Concavity between exact solutions for a sextic potential on the line

(a) A particle on the line has H = −d²/dx² + V with V = 4x⁶ + 4x⁴ − 7x² (ħ²/2m = 1). E₀ is its lowest energy. Enclose E₀ using nearby potentials whose lowest states are known in closed form.
(b) A particle on the line has H = −d²/dx² + V with V = 4x⁶ + 4x⁴ − 11x² (ħ²/2m = 1). E₀ is its lowest energy among odd states. The rest is as in (a).

Bounds, including those on roots, are rounded outwards (lower ones down, upper ones up). Gaps and percentages come from the rounded numbers as printed.

(a) The ground state has no node, so work among even states. By symmetry all formulas are written for x > 0.

Let λ be the coefficient of x² in V, here −7. The lowest level E(λ) is a minimum of linear functions, so it is concave. With φ = e^(−x⁴/2 − x²/2),
  Hφ = [(λ + 5)x² + 1]φ
  H(x²φ) = [(λ + 13)x⁴ + 5x² − 2]φ
  H(x⁴φ) = [(λ + 21)x⁶ + 9x⁴ − 12x²]φ
At λ = −8N − 5, H keeps polynomials of degree N in x², times φ. The N + 1 eigenfunctions so found have at most N nodes in x > 0, so they are the lowest.

N = 0, λ = −5: E = 1.

N = 1, λ = −13: the matrix [[1, −2], [−8, 5]] has the characteristic polynomial E² − 6E − 11, with lowest root 3 − 2√5, between −1.4722 and −1.4721.

N = 2, λ = −21: the matrix [[1, −2, 0], [−16, 5, −12], [0, −8, 9]] has the characteristic polynomial E³ − 15E² − 69E + 339, with lowest root between −5.9863 and −5.9862.

The chord from N = 0 to 1 lies under the curve, so E₀ ≥ (3/4)(1) + (1/4)(−1.4722) ≥ 0.3819. The chord from N = 2 to 1, continued, lies over it: E₀ ≤ (7/4)(−1.4721) − (3/4)(−5.9863) ≤ 1.9136.

A trial state does better. Take ψ = (1 + 3x²)φ with φ = e^(−9x²/4), so that ψ′/φ = 3x/2 − 27x³/2. Averaging over the normalized φ², ⟨xⁿ⁺²⟩/⟨xⁿ⟩ = (n + 1)/9, so ⟨x²⟩ = 1/9, ⟨x⁴⟩ = 1/27, ⟨x⁶⟩ = 5/243, ⟨x⁸⟩ = 35/2187 and ⟨x¹⁰⟩ = 35/2187. Then
  norm = ⟨9x⁴ + 6x² + 1⟩ = 1/3 + 2/3 + 1 = 2
  kinetic = ⟨729x⁶/4 − 81x⁴/2 + 9x²/4⟩ = 15/4 − 3/2 + 1/4 = 5/2
  potential = ⟨36x¹⁰ + 60x⁸ − 35x⁶ − 38x⁴ − 7x²⟩ = 140/243 + 700/729 − 175/243 − 38/27 − 7/9 = −998/729
and E₀ ≤ (5/2 − 998/729)/2 = 1649/2916 < 0.5656.

So 0.3819 ≤ E₀ ≤ 0.5656, a gap of 7.3% of the zero-point energy (2.50). Numerically (uncertified) E₀ ≈ 0.50275. On the same scale the lower bound misses it by 4.8%, and the upper bounds 1.9136 and 0.5656 by 56% and 2.5%.

(b) Writing ψ = xf(|x|) makes f a radial function in 3 dimensions, with ∇²f = f″ + 2f′/x and weight x². Below, x stands for |x|.

Let λ be the coefficient of x² in V, here −11. With φ = e^(−x⁴/2 − x²/2),
  Hφ = [(λ + 9)x² + 3]φ
  H(x²φ) = [(λ + 17)x⁴ + 7x² − 6]φ
  H(x⁴φ) = [(λ + 25)x⁶ + 11x⁴ − 20x²]φ
At λ = −8N − 9, H keeps polynomials of degree N in x², times φ.

N = 0, λ = −9: E = 3.

N = 1, λ = −17: the matrix [[3, −6], [−8, 7]] has the characteristic polynomial E² − 10E − 27, with lowest root 5 − 2√13, between −2.2112 and −2.2111.

N = 2, λ = −25: the matrix [[3, −6, 0], [−16, 7, −20], [0, −8, 11]] has the characteristic polynomial (E + 9)(E² − 30E + 145), with lowest root −9.

The chord from N = 0 to 1 lies under the curve, so E₀ ≥ (3/4)(3) + (1/4)(−2.2112) ≥ 1.6972. The chord from N = 2 to 1, continued, lies over it: E₀ ≤ (7/4)(−2.2111) − (3/4)(−9) ≤ 2.8806.

A trial state does better. Take f = (1 + 3x²)φ with φ = e^(−9x²/4), so that f′/φ = 3x/2 − 27x³/2. Averaging over the normalized φ², ⟨xⁿ⁺²⟩/⟨xⁿ⟩ = (n + 3)/9, so ⟨x²⟩ = 1/3, ⟨x⁴⟩ = 5/27, ⟨x⁶⟩ = 35/243, ⟨x⁸⟩ = 35/243 and ⟨x¹⁰⟩ = 385/2187. Then
  norm = ⟨9x⁴ + 6x² + 1⟩ = 5/3 + 2 + 1 = 14/3
  kinetic = ⟨729x⁶/4 − 81x⁴/2 + 9x²/4⟩ = 105/4 − 15/2 + 3/4 = 39/2
  potential = ⟨36x¹⁰ + 60x⁸ − 71x⁶ − 62x⁴ − 11x²⟩ = 1540/243 + 700/81 − 2485/243 − 310/27 − 11/3 = −842/81
and E₀ ≤ (39/2 − 842/81)/(14/3) = 1475/756 < 1.9511.

So 1.6972 ≤ E₀ ≤ 1.9511, a gap of 4.1% of the height above the bottom of the well (6.20). Numerically (uncertified) E₀ ≈ 1.82490. On the same scale the lower bound misses it by 2.1%, and the upper bounds 2.8806 and 1.9511 by 17% and 2.0%.